7 repelling beads joined by 8 springs

Classical beads a to g move in three dimensions. Each of the springs ab, ag, bc, bg, cd, cg, de, ef has the energy r²/2, and each of the 21 pairs of beads adds 1/r, r being their distance. Springs can cross. Enclose the lowest energy E₀.

Bounds are rounded outwards (lower ones down, upper ones up), the best c down, and energies in other dimensions up. Gaps come from the printed bounds.

For any w > 0, 1/r ≥ m(w) − wr²/2 with m = (3/2)w^(1/3), and equality at w = 1/r³. Giving each pair a weight w leaves Σ m(w) plus a quadratic form in the positions, with the matrix Ω = L − L(w), where L is the springs' graph Laplacian and L(w) that of the weights. So Ω ⪰ 0 proves E₀ ≥ Σ m(w).

Equal weights. The degrees are 2, 3, 3, 2, 2, 1, 3, and det(λ − L) = λ(λ − 4)(λ⁵ − 12λ⁴ + 52λ³ − 98λ² + 74λ − 14). Its lowest nonzero root, 0.2765, must cover the eigenvalue 7w of L(w), so w = 0.0395 and E₀ ≥ 10.72.

Paths. There are 8, 5, 4, 3, 1 pairs at graph distances D = 1, 2, 3, 4, 5. Try w = c/D³. By Cauchy–Schwarz a pair's r² is at most D times the sum of r² along a shortest path, so it loads each spring there by c/D², shared equally among such paths. The loads, divided by c, are
cd: 1 + 3/4 + 4/9 + 3/16 + 1/25 = 2.4219
de: 1 + 2/4 + 3/9 + 3/16 + 1/25 = 2.0608
bc cg: 1 + (3/2)/4 + (3/2)/9 + (3/2)/16 + (1/2)/25 = 1.6554
ef: 1 + 1/4 + 1/9 + 2/16 + 1/25 = 1.5261
ab ag: 1 + (1/2)/4 + (1/2)/9 + (1/2)/16 + (1/2)/25 = 1.2318
bg: 1
Loads up to 1 keep Ω ⪰ 0, so c ≈ 0.4129. The unrounded c gives m ≈ 1.1170, 0.5585, 0.3723, 0.2792, 0.2234 and E₀ ≥ 14.27. Testing Ω directly allows c = 0.5062, for 15.28.

Free weights. E is convex in the Gram matrix of the beads, so its minimum in 6 dimensions is easy to find, and its unrounded distances give the best w, here rounded down.
pairs | D | r | w | m
ab ag | 1 | 1.077 | 0.8 | 1.39248
bc cg | 1 | 1.195 | 0.586 | 1.25523
bg | 1 | 0.925 | 1.26 | 1.62012
cd | 1 | 1.398 | 0.365 | 1.07199
de | 1 | 1.281 | 0.475 | 1.17037
ef | 1 | 1.132 | 0.689 | 1.32484
ac | 2 | 2.074 | 0.112 | 0.72304
bd dg | 2 | 2.542 | 0.0608 | 0.58983
ce | 2 | 2.679 | 0.0519 | 0.55952
df | 2 | 2.413 | 0.0711 | 0.62141
ad | 3 | 3.473 | 0.0238 | 0.43147
be eg | 3 | 3.809 | 0.018 | 0.39311
cf | 3 | 3.811 | 0.018 | 0.39311
ae | 4 | 4.754 | 0.0093 | 0.31544
bf fg | 4 | 4.935 | 0.00832 | 0.30395
af | 5 | 5.886 | 0.0049 | 0.25477
Ω has the diagonal 0.25, 0.267, 1.281, 0.944, 0.739, 0.2, 0.267, and exact elimination finds only the positive pivots 0.250, 0.107, 0.246, 0.221, 0.145, 0.0005. So E₀ ≥ 16.3552. Weights of 14 digits (<0.01 s) give 16.362681, and with the best of 150 descents in 3D,
16.362681 ≤ E₀ ≤ 16.362682.

Relative to the upper bound, the gap is 34% with equal weights, 13% with paths, 6.6% with the best c and under 0.0001% with free weights. The relaxed optimum spans 2 dimensions (numerically), with Σx² = 28.5, 0.428 along its principal axes. In a ground state the form ½ Σ Ω_ij x_i·x_j of the 14-digit weights can't exceed their gap, 1×10⁻⁶. Past its lowest 3, the eigenvalues of that Ω exceed 0.19, so the squared distances from a plane sum to at most 2×10⁻⁵. In 1D the best found is 17.032.